A ring of 20 squares around 1/2 of a flux quantum

· · · · · A · ·
· · B C D E · ·
· · F ○ ○ G · ·
· · H ○ ○ I · ·
· · J ○ K L M N
O P Q R S T · ·

A flux f = 1/2 threads the hole ○, and the lettered unit squares are field-free, with Neumann walls. Bound the lowest eigenvalue λ₁ of the continuum magnetic Laplacian.

Bounds, including those on the difference between two levels, are rounded outwards (lower ones down, upper ones up). Gaps and that difference come from the printed bounds.

For an upper bound, let ψ have constant modulus, and let its phase change only across the strips from the hole to the outside: C, D, F, G, H, I, J and R of length 1; KS of length 2; KLMN of length 4. They cross at right angles in K, and add like resistors, to Σ1/length = 35/4, so λ₁ ≤ π²/(20×35/4) ≤ 0.0564.

From below, split ψ into its means on the squares and a remainder, which costs at least π². That gives 1/λ₁ ≤ 1/a + 1/π², where a is the lowest level of the squares' graph Laplacian, with the phase π on QR. Less 0.0296, that matrix has these Gaussian pivots:

square | neighbours | diagonal | pivot
A | E | 0.9704 | 0.970
B | C F | 1.9704 | 1.970
C | B D | 1.9704 | 1.463
D | C E | 1.9704 | 1.287
E | A D G | 2.9704 | 1.163
F | B H | 1.9704 | 1.131
G | E I | 1.9704 | 1.063
H | F J | 1.9704 | 1.047
I | G L | 1.9704 | 0.994
J | H Q | 1.9704 | 0.981
K | L S | 1.9704 | 1.970
L | I K M T | 3.9704 | 2.422
M | L N | 1.9704 | 1.557
N | M | 0.9704 | 0.328
O | P | 0.9704 | 0.970
P | O Q | 1.9704 | 0.940
Q | J P R | 2.9704 | 0.860
R | Q S | 1.9704 | 0.808
S | K R T | 2.9704 | 1.225
T | L S | 1.9704 | 0.00072

All 20 are positive, so a > 0.0296 and λ₁ ≥ 0.0295. On Crouzeix–Raviart triangles of diameter h:

h | edges | Liu's bound | linear Ritz | gap/Ritz | time
1 | 139 | 0.0322 | 0.0379 | 15% | 20 ms
1/2 | 518 | 0.0336 | 0.0360 | 6.7% | 40 ms
1/4 | 1996 | 0.03429 | 0.03520 | 2.6% | 70 ms
1/8 | 7832 | 0.03454 | 0.03491 | 1.1% | 0.3 s

Given Liu's bound on a higher level, Lehmann–Goerisch with quartic elements encloses two.

f | graph bound | given | λ₁ | λ₂ | strips' bound
1/10 | 0.00150 | λ₃ ≥ 0.177 | 0.001779 to 0.001781 | 0.1326 to 0.1327 | π²/4375 ≤ 0.00226
1/5 | 0.00600 | λ₃ ≥ 0.198 | 0.007063 to 0.007064 | 0.1089 to 0.1090 | 4π²/4375 ≤ 0.00903
3/10 | 0.0132 | λ₃ ≥ 0.214 | 0.01562 to 0.01563 | 0.08658 to 0.08660 | 9π²/4375 ≤ 0.0204
2/5 | 0.0226 | λ₃ ≥ 0.225 | 0.02668 to 0.02669 | 0.06701 to 0.06702 | 16π²/4375 ≤ 0.0361
9/20 | 0.0272 | λ₃ ≥ 0.227 | 0.03207 to 0.03208 | 0.05947 to 0.05948 | 81π²/17500 ≤ 0.0457
1/2 | 0.0295 | λ₃ ≥ 0.228 | 0.03472 to 0.03473 | 0.05610 to 0.05611 | π²/175 ≤ 0.0564

At f = 1/2 they avoid crossing by 0.0213 to 0.0214, and the lower quartic state has these probabilities, in percent and uncertified:

   ·    ·    ·    ·    ·  2.6    ·    ·
   ·    · <0.1  0.3  1.4  2.7    ·    ·
   ·    ·  0.5    ○    ○  4.3    ·    ·
   ·    ·  1.8    ○    ○  6.4    ·    ·
   ·    ·  3.9    ○  8.0  8.1  8.8  9.5
 6.6  6.2  5.8  6.8  7.9  8.4    ·    ·